Ising model on the hcp lattice, with J₁, J₁′, J₂ and J₄′

The infinite hcp lattice consists of the integer points (x, y, z) with x − y ≡ 0 mod 3 for even z and x − y ≡ 1 mod 3 for odd z, with metric R² = x² + xy + y² + 2z². Each site has a spin σ = ±1, and H = Σ J σᵢσⱼ, counting each pair once, with couplings labelled by symmetry class.

class | R² | example | pairs per site
1 | 3 | (0,0,0) to (1,1,0), Δz = 0 | 3
1′ | 3 | (0,0,0) to (1,0,1), Δz = ±1 | 3
2 | 6 | (0,0,0) to (0,2,1) | 3
4′ | 9 | (0,0,0) to (3,0,0), Δz = 0 | 3

Bound the ground-state energy per site, E₀, for (J₁, J₁′, J₂, J₄′) = (3, 1, 1, −1), (12, −10, −4, 3), (5, 4, 1, 1) and (5, 5, 1, 2).

With spatial averages C = ⟨σᵢσⱼ⟩, the energy per site is E = 3J₁C₁ + 3J₁′C₁′ + 3J₂C₂ + 3J₄′C₄′. An inequality that holds in every state of a small cluster can be averaged over all the cluster's symmetry images. That makes it a linear constraint on these moments in any configuration, periodic or not. Below, a, b, c, … are the values on a cluster's sites, in order, and brackets give the classes of their pairs. Each step adds a constraint that the last optimum violates, and minimizes E again. The steps were picked from a wider search, with the final certificate known.

For (3, 1, 1, −1), E = 9C₁ + 3C₁′ + 3C₂ − 3C₄′. Term by term, E ≥ −18 at the moments (C₁, C₁′, C₂, C₄′) = (−1, −1, −1, 1).
On the equilateral triangle a (0,0,0), b (1,1,0), c (−1,2,0) [all pairs in class 1], ⟨(a+b+c)²⟩ = 3 + 6C₁ ≥ 1, as the sum is odd, so L₁ = 1 + 3C₁ ≥ 0. It was −2 at the last optimum; now linear programming gives E ≥ −12 at (−1/3, −1, −1, 1).
On the right triangle a (0,0,0), b (1,1,0), c (0,2,1) [ab in class 1; bc in 1′; ac in 2], (a+b+c)² ≥ 1 gives L₂ = 1 + C₁ + C₁′ + C₂ ≥ 0. It was −4/3; now E ≥ −8 at (−1/3, −1, 1/3, 1).
On a (0,0,0), b (1,1,0), c (−1,2,0), d (1,0,1), e (0,2,1) [ab, ac, bc, de in 1; ad, bd, be, ce in 1′; ae, cd in 2], ⟨(a+b+c+d+e)²⟩ = 5 + 8C₁ + 8C₁′ + 4C₂ ≥ 1, so L₃ = 1 + 2C₁ + 2C₁′ + C₂ ≥ 0. It was −4/3, but (−1/3, 1/3, −1, 1) still reaches −8.
On (0,0,0), (3,0,0), (1,0,1) [ac in 1′; bc in 2; ab in 4′], (b+c−a)² ≥ 1 gives L₄ = 1 − C₁′ + C₂ − C₄′ ≥ 0. It was −4/3; now E ≥ −20/3 at (−1/3, −1/9, −1/9, 1).
The certificate is E + 20/3 = (5/3)L₁ + 2L₃ + L₄ + 2(1 − C₄′), in which no term is negative. From above, a search of periodic cells suggests σ = −1 only where 2x + 3z ≡ 0, 1, 5 mod 6 (6-site cell). Per cell 12 of 18, 10 of 18, 10 of 18 and 0 of 18 pairs are antiparallel, which matches the optimum, so E₀ = −20/3.
Relative to the ordering energy (a uniformly random configuration’s energy minus this one’s), 20/3, the gap went 170%, 80%, 20%, 20%, 0, and dropping one constraint reopens it to 50% (L₁), 20% (L₃) or 20% (L₄). For general couplings the multipliers are (3J₁ − 2J₁′ − 2J₂)/3 on L₁, J₁′ + J₂ on L₃, 2J₂ − J₁′ on L₄ and J₁′ − 2J₂ − 3J₄′ on (1 − C₄′). Varying J₂ alone, the proof holds for 1/2 ≤ J₂ ≤ 2. Above 2 the structure is beaten by σ = −1 only where x + y + z ≡ 0 mod 2 (4-site cell), with moments (−1/3, 1/3, −1, −1/3).

For (12, −10, −4, 3), E = 36C₁ − 30C₁′ − 12C₂ + 9C₄′. With L₁ to L₄, E ≥ −63 at (−1/3, 1, 1, −1).
On (0,0,0), (1,1,0), (1,0,1) [ab in 1; ac, bc in 1′], (a+b−c)² ≥ 1 gives L₅ = 1 + C₁ − 2C₁′ ≥ 0. It was −4/3; now E ≥ −43 at (−1/3, 1/3, 1, −1).
On the sites of L₂, (a+b−c)² ≥ 1 gives L₆ = 1 + C₁ − C₁′ − C₂ ≥ 0. It was −2/3; now E ≥ −35 at (−1/3, 1/3, 1/3, −1).
On (0,0,0), (3,0,0), (0,3,0) [all pairs in class 4′], (a+b+c)² ≥ 1 gives L₇ = 1 + 3C₄′ ≥ 0. It was −2; now E ≥ −29 at (−1/3, 1/3, 1/3, −1/3).
On the sites of L₃, ⟨(a+b+c−d−e)²⟩ = 5 + 8C₁ − 8C₁′ − 4C₂ ≥ 1, so L₈ = 1 + 2C₁ − 2C₁′ − C₂ ≥ 0. It was −2/3; now E ≥ −21 at (−1/3, 1/3, −1/3, −1/3).
On a (2,−1,0), b (0,0,0), c (3,0,0), d (1,1,0), e (1,0,1) [ab, ac, ad, bd, cd in 1; ae, be, de in 1′; ce in 2; bc in 4′], ⟨(a+b+c+d−e)²⟩ = 5 + 10C₁ − 6C₁′ − 2C₂ + 2C₄′ ≥ 1, so L₉ = 2 + 5C₁ − 3C₁′ − C₂ + C₄′ ≥ 0. It was −2/3; now E ≥ −93/5 at (−1/15, 7/15, −1/15, −1/3).
On a (0,0,0), b (1,1,0), c (−1,2,0), d (0,3,0), e (1,0,1), f (−1,1,1), g (2,1,1), k (0,2,1), add these lines, whose means follow the arrows:
  3(ac + ef) + 2(ab + bc + cd + eg + ek + fk) → 18C₁
  −2(ae + af + bg + bk + cf + dk) − 3(be + ck) → −18C₁′
  2dg − 2ce − 3(ak + bf) → −6C₂
  2(ad + fg) → 4C₄′
Over 2⁸ states the least sum is −10, so L₁₀ = 5 + 9C₁ − 9C₁′ − 3C₂ + 2C₄′ ≥ 0. It was −4/15; now E ≥ −55/3 at (−1/9, 1/3, 1/9, −1/3).
The certificate is E + 55/3 = (4/3)L₇ + 6L₈ + 3L₉ + L₁₀. Take σ = −1 only where 4x − y ≡ 0, 1, 4, 6, 9, 10 mod 18 (12-site cell). Per cell 20 of 36, 12 of 36, 16 of 36 and 24 of 36 pairs are antiparallel, which matches the optimum, so E₀ = −55/3.
Relative to the ordering energy, 55/3, the gap went 244%, 135%, 91%, 58%, 15%, 1.5%, 0, and dropping one constraint reopens it to 15% (L₇), 7.3% (L₈), 7.3% (L₉) or 1.5% (L₁₀). For general couplings the multipliers are (3J₁′ + 6J₄′ − J₁ − 8J₂)/6 on L₇, 3J₁′ − 9J₂ on L₈, (3J₁ + 3J₁′)/2 on L₉ and (4J₂ − J₁ − 3J₁′)/2 on L₁₀. Varying J₄′ alone, the proof holds for J₄′ ≥ 5/3.

For (5, 4, 1, 1), E = 15C₁ + 12C₁′ + 3C₂ + 3C₄′. With L₁ to L₁₀, E ≥ −11 at (−1/3, −2/3, 1, −1/3).
On the sites of L₅, (a+b+c)² ≥ 1 gives L₁₁ = 1 + C₁ + 2C₁′ ≥ 0. It was −2/3; now E ≥ −9 at (−1/3, −1/3, 1/3, −1/3).
On the sites of L₉, ⟨(a+b+c+d+e)²⟩ = 5 + 10C₁ + 6C₁′ + 2C₂ + 2C₄′ ≥ 1, so L₁₂ = 2 + 5C₁ + 3C₁′ + C₂ + C₄′ ≥ 0. It was −2/3; now E ≥ −37/5 at (−1/15, −7/15, 1/15, −1/3).
On the sites of L₁₀, add:
  2(ab + ac + cd + ef + eg + fk) + bc + ek → 14C₁
  3(be + ck) + 2(ae + af + bg + bk + cf + dk) → 18C₁′
  2(ak + bf) − 2dg → 2C₂
  2(ad + fg) → 4C₄′
Over 2⁸ states the least sum is −10, so L₁₃ = 5 + 7C₁ + 9C₁′ + C₂ + 2C₄′ ≥ 0. It was −4/15; now E ≥ −51/7 at (−1/7, −3/7, 1/7, −1/7).
The certificate is E + 51/7 = (3/7)L₃ + (3/7)L₁₁ + (15/7)L₁₂ + (3/7)L₁₃. Take σ = −1 only where 2x − 4y + 7z ≡ 0, 1, 2, 5, 7, 8, 12 mod 14 (14-site cell). Per cell 24 of 42, 30 of 42, 18 of 42 and 24 of 42 pairs are antiparallel, which matches the optimum, so E₀ = −51/7.
Relative to the ordering energy, 51/7, the gap went 51%, 24%, 1.6%, 0, and dropping one constraint reopens it to 2.9% (L₃), 1.6% (L₁₁), 16% (L₁₂) or 1.6% (L₁₃). The simpler choice of σ = −1 only where x + y ≡ 0 mod 2 (4-site cell, B19 order) has moments (−1/3, −1/3, 1, −1/3), so the certificate's nonzero term is L₃ = 2/3, and it lies (3/7)·(2/3) = 2/7 above the lower bound.

For (5, 5, 1, 2), E = 15C₁ + 15C₁′ + 3C₂ + 6C₄′. With L₁ to L₁₃, E ≥ −19/2 at (−1/12, −5/12, 0, −1/3).
On a (3,−3,0), b (1,−2,0), c (4,−2,0), d (−1,−1,0), e (2,−1,0), f (0,0,0), g (3,0,0), k (−2,1,0), l (1,1,0), m (−1,2,0), o (2,2,0), p (0,3,0), r (2,−2,1), s (0,−1,1), t (3,−1,1), u (1,0,1), v (−1,1,1), w (2,1,1), β (0,2,1), add:
  10(ef + el + fl) + 6(be + bf + eg + fm + gl + lm + rs + tw + vβ) + 4(ru + su + tu + uv + uw + uβ) + 2(ab + bd + cg + go + km + mp + rt + sv + wβ) → 126C₁
  12(eu + fu + lu) + 6(br + bs + er + et + fs + fv + gt + gw + lw + lβ + mv + mβ) + 2(ar + ct + ds + kv + ow + pβ) → 120C₁′
  4(bu + es + ew + fr + fβ + gu + lt + lv + mu) − 2(at + cr + dv + ks + oβ + pw) → 24C₂
  4(bl + em + fg) + 3(rv + rw + st + sβ + tβ + vw) + 2(af + cl + de + eo + fp + kl) → 42C₄′
Over 2¹⁹ states the least sum is −72, so L₁₄ = 12 + 21C₁ + 20C₁′ + 4C₂ + 7C₄′ ≥ 0. It was −5/12; now E ≥ −287/31 at (1/93, −15/31, −5/93, −1/3).
On the sites of L₁₄, add:
  4(ef + el + fl + rs + tw + vβ) + 3(be + bf + eg + fm + gl + lm) + 2(rt + ru + su + sv + tu + uv + uw + uβ + wβ) + ab + bd + cg + go + km + mp → 66C₁
  6(eu + fu + lu) + 4(br + bs + er + et + fs + fv + gt + gw + lw + lβ + mv + mβ) + ar + ct + ds + kv + ow + pβ → 72C₁′
  2(bu + es + ew + fr + fβ + gu + lt + lv + mu) − (at + cr + dv + ks + oβ + pw) → 12C₂
  2(bl + em + fg + rv + rw + st + sβ + tβ + vw) + af + cl + de + eo + fp + kl → 24C₄′
Over 2¹⁹ states the least sum is −42, so L₁₅ = 7 + 11C₁ + 12C₁′ + 2C₂ + 4C₄′ ≥ 0. It was −4/31; now E ≥ −46/5 at (−1/15, −2/5, −1/15, −1/3).
On a cluster of 19 sites, optimized weights (not listed), checked on all 2¹⁹ states, give L₁₆ = 41 + 68C₁ + 68C₁′ + 16C₂ + 27C₄′ ≥ 0. It was −4/5; now E ≥ −119/13 at (−5/39, −5/13, 7/39, −1/3).
The certificate is E + 119/13 = (11/52)L₇ + (9/26)L₁₄ + (9/26)L₁₅ + (3/52)L₁₆. Take σ = −1 only where x + y ≡ 0 mod 2 (4-site cell, B19 order). Per cell 8 of 12, 8 of 12, 0 of 12 and 8 of 12 pairs are antiparallel, and the moments are (−1/3, −1/3, 1, −1/3), so −119/13 ≤ E₀ ≤ −9. The gap, (3/52)·(8/3) = 2/13, comes from L₁₆ = 8/3. The search did not close it.
Relative to the ordering energy, 9, the gap went 5.6%, 2.9%, 2.2%, 1.7%, and dropping one constraint widens it to 6.0% (L₇), 1.9% (L₁₄), 2.1% (L₁₅) or 2.2% (L₁₆). The simpler choice of σ = −1 only where z ≡ 0 mod 2 (2-site cell) has moments (1, −1, −1, 1), so the certificate's nonzero terms are L₇ = 4, L₁₄ = 16, L₁₅ = 8 and L₁₆ = 52, and it lies (11/52)·4 + (9/26)·16 + (9/26)·8 + (3/52)·52 = 158/13 above the lower bound.

The searches whose results were kept took 5 s.